CO¹³⁺ at a bond length of 1, 4dπ state: a lower bound for an excited state, by cutting at its nodes

An electron moves around two fixed nuclei on the z axis: A, of charge 8, at z = −0.5, and B, of charge 6, at z = 0.5. Its distances are a from A and b from B. In atomic units, without the constant Coulomb energy between A and B,
  H = −∇²/2 + V, with V = −8/a − 6/b.
Use the prolate spheroidal coordinates λ = a + b and μ = a − b, and let p = λ² − μ², so that λ ≥ 1, −1 ≤ μ ≤ 1 and V = 4μ/p − 28λ/p. The eigenfunctions with angular momentum 1 about the axis can be taken to be (x + iy) times a function of λ times a function of μ. E is the energy of the one with one node in λ and one node in μ, named here by its united-atom limit. Numerically, E ≈ −5.94021 (computed). The task is to prove E ≥ −5.95 without a basis set.

With the factor x + iy taken out, 0.5p(H + 5.95) acts as the sum of
  L = −(λ² − 1)∂²/∂λ² − 4λ∂/∂λ + 2.975λ² − 14λ and
  M = −(1 − μ²)∂²/∂μ² + 4μ∂/∂μ + 2μ − 2.975μ².
Let F be L's eigenvalue with one node, and G be M's with one node. If −5.95 is replaced by a higher energy, F + G falls, because p > 0, and it vanishes at E. So the claim is that F + G ≥ 0. Numerically F ≈ −2.7772 and G ≈ 2.8043, so the two lower bounds can afford to lose 0.0271 between them.

To bound an eigenvalue with n nodes, cut the range at any n points. Vanishing there is n conditions, so by the min–max principle the eigenvalue is at least the lowest of the pieces' own lowest eigenvalues, for functions that vanish at the cuts. Nothing is lost if the cuts are at the true nodes. By Barta's inequality, a piece's lowest eigenvalue is at least the infimum of w = Lφ/φ, or Mφ/φ, for any smooth φ that is positive inside it. Take φ to be exp(−S) times a factor that vanishes at the cuts, with separate coefficients in S on each piece. Each round works on one variable, and first tries moving its cuts, if any are free to move. If there are none, or that wins back too little of the loss, it adds a term instead. The terms to try are drawn at random from a short list, with some constants sized from the computed mean of λ on its outermost piece. They are judged by the total over the pieces, since moving the cuts can share out a gain. Optimized values are only computed. The losses come from the printed numbers, as does the final percentage, which is rounded up.

A hydrogen-like 4d orbital with this energy has its radial node at r ≈ 0.870. At that distance from the axis in the midplane, λ = √(1 + 4r²), so first cut at λ = 2.
On 1 ≤ λ ≤ 2, with φ = (2 − λ) exp(−αλ),
  w = −α²(λ² − 1) + (4α − 14)λ + 2.975λ² − 2α(λ² − 1)/(2 − λ) + 4λ/(2 − λ).
The best choice is α ≈ 1.19, for which inf w ≈ −2.94.
On λ ≥ 2, with φ = (λ − 2) exp(−αλ),
  w = −α²(λ² − 1) + (4α − 14)λ + 2.975λ² + 2α(λ² − 1)/(λ − 2) − 4λ/(λ − 2).
The best choice is α ≈ 1.45, for which inf w ≈ −3.55.

First cut μ at the node of the united atom's spherical harmonic, μ = 0.
On −1 ≤ μ ≤ 0, with φ = −μ exp(−αμ),
  w = 2α(1 − μ²)/μ + 4 − α²(1 − μ²) + (2 − 4α)μ − 2.975μ².
The best choice is α ≈ 0.000, for which inf w ≈ −1.0.
On 0 ≤ μ ≤ 1, with φ = μ exp(−αμ),
  w = 2α(1 − μ²)/μ + 4 − α²(1 − μ²) + (2 − 4α)μ − 2.975μ².
The best choice is α ≈ 0.000, for which inf w ≈ 3.0.

Round 1. The bounds lose 0.77 on F and 3.8 on G, so work on G. The lowest piece is −1 ≤ μ ≤ 0. A piece's level rises as it shrinks, so adjust the cut numerically, towards equal bounds. Rounded, the new cut is at μ = −0.16, and inf w on the pieces is 1.10 and 1.16.

Round 2. The bounds lose 0.77 on F and 1.7 on G, so work on G. An attempt to move the cut gains little. The piece whose bound is furthest below its own computed level is −0.16 ≤ μ ≤ 1, where the best S is about 0.33μ, for which w is 4.0, 3.9, 3.6, 2.6 and 1.7 at μ = −0.1, 0.2, 0.4, 0.7 and 0.9. Try another term in S:
  term | inf w on each piece
  ln(2 − μ) | 2.47, 2.88
  ln(2 + μ) | 2.37, 2.92
  μ³ | 2.34, 2.69
Keep ln(2 − μ), which has the highest total, so that S = αμ + β ln(2 − μ).

Round 3. The bounds lose 0.77 on F and 0.33 on G, so work on F. The lowest piece is λ ≥ 2. A piece's level rises as it shrinks, so adjust the cut numerically, towards equal bounds. Rounded, the new cut is at λ = 2.03, and inf w on the pieces is −3.21 and −3.27.

Round 4. The bounds lose 0.49 on F and 0.33 on G, so work on F. An attempt to move the cut gains little. The piece whose bound is furthest below its own computed level is λ ≥ 2.03, where the best S is about 1.445λ, for which w is 9.52, −2.63, −2.98, 6.99 and 66.22 at λ = 2.1, 2.7, 3.8, 6.5 and 11.9. Try another term in S:
  term | inf w on each piece
  1/(5 + λ) | −2.989, −2.675
  ln(5 + λ) | −2.998, −2.938
  1/λ | −3.018, −2.754
Keep 1/(5 + λ), which has the highest total, so that S = αλ + β/(5 + λ).

Round 5. The bounds lose 0.21 on F and 0.33 on G, so work on G. The lowest piece is −1 ≤ μ ≤ −0.16. A piece's level rises as it shrinks, so adjust the cut numerically, towards equal bounds. Rounded, the new cut is at μ = −0.188, and inf w on the pieces is 2.712 and 2.706.

Round 6. The bounds lose 0.21 on F and 0.098 on G, so work on F. The lowest piece is 1 ≤ λ ≤ 2.03. A piece's level rises as it shrinks, so adjust the cut numerically, towards equal bounds. Rounded, the new cut is at λ = 2.014, and inf w on the pieces is −2.845 and −2.840.

Round 7. The bounds lose 0.068 on F and 0.098 on G, so work on G. An attempt to move the cut gains little. The piece whose bound is furthest below its own computed level is −0.188 ≤ μ ≤ 1, where the best S is about 0.9657μ + 1.26 ln(2 − μ), for which w is 3.184, 3.082, 2.829, 2.721 and 3.079 at μ = −0.1, 0.1, 0.4, 0.7 and 0.9. Try another term in S:
  term | inf w on each piece
  μ³ | 2.725, 2.806
  μ² | 2.726, 2.845
  1/(2 + μ) | 2.723, 2.830
  ln(2 + μ) | 2.724, 2.834
Keep μ², which has the highest total, so that S = αμ + β ln(2 − μ) + γμ².

Round 8. The bounds lose 0.068 on F and 0.078 on G, so work on G. The lowest piece is −1 ≤ μ ≤ −0.188. A piece's level rises as it shrinks, so adjust the cut numerically, towards equal bounds. Rounded, the new cut is at μ = −0.19635, and inf w on the pieces is 2.8025 and 2.8026.

Round 9. The bounds lose 0.068 on F and 0.0018 on G, so work on F. An attempt to move the cut gains little. The piece whose bound is furthest below its own computed level is λ ≥ 2.014, where the best S is about 1.69938λ + 16.9/(5 + λ), for which w is −0.341, −2.761, −2.764, −2.305 and −2.690 at λ = 2.1, 2.7, 3.8, 6.5 and 11.9. Try another term in S:
  term | inf w on each piece
  λ² | −2.817, −2.840
  1/(1 + λ) | −2.815, −2.729
  λ³ | −2.818, −2.840
  1/λ | −2.820, −2.738
On the unbounded piece, λ² or λ³ would send w to −∞, so neither is ever used there, and the last entry in such a row is just the old bound.
Keep 1/(1 + λ), which has the highest total, so that S = αλ + β/(5 + λ) + γ/(1 + λ).

Round 10. The bounds lose 0.038 on F and 0.0018 on G, so work on F. The lowest piece is 1 ≤ λ ≤ 2.014. A piece's level rises as it shrinks, so adjust the cut numerically, towards equal bounds. Rounded, the new cut is at λ = 2.00983, and inf w on the pieces is −2.7776 and −2.7776.

The bounds are now about −2.7776 and 2.8025, whose sum is safely positive. So it is enough to prove F ≥ −2.79 and G ≥ 2.79. On each piece, try subsets of the terms, and keep the fewest that leave room for rounding. Round their coefficients one at a time, optimizing the rest again. With these rounded coefficients, each piece's inequality is one for a polynomial on an interval, and is proved by Bernstein subdivision:
  1 ≤ λ ≤ 2.00983: φ = (2.00983 − λ) exp(−S) with S = 1.678λ + 11/(5 + λ) + 1.2/(1 + λ) gives w ≥ −2.79
  λ ≥ 2.00983: φ = (λ − 2.00983) exp(−S) with S = 1.679λ + 11/(5 + λ) + 1.2/(1 + λ) gives w ≥ −2.79
  −1 ≤ μ ≤ −0.19635: φ = (−0.19635 − μ) exp(−S) with S = 0.867μ + 1.1 ln(2 − μ) − 0.1μ² gives w ≥ 2.79
  −0.19635 ≤ μ ≤ 1: φ = (0.19635 + μ) exp(−S) with S = 0.33μ − 0.22μ² gives w ≥ 2.79
Hence F + G ≥ 0, and E ≥ −5.95, which is within 0.17% of the computed E.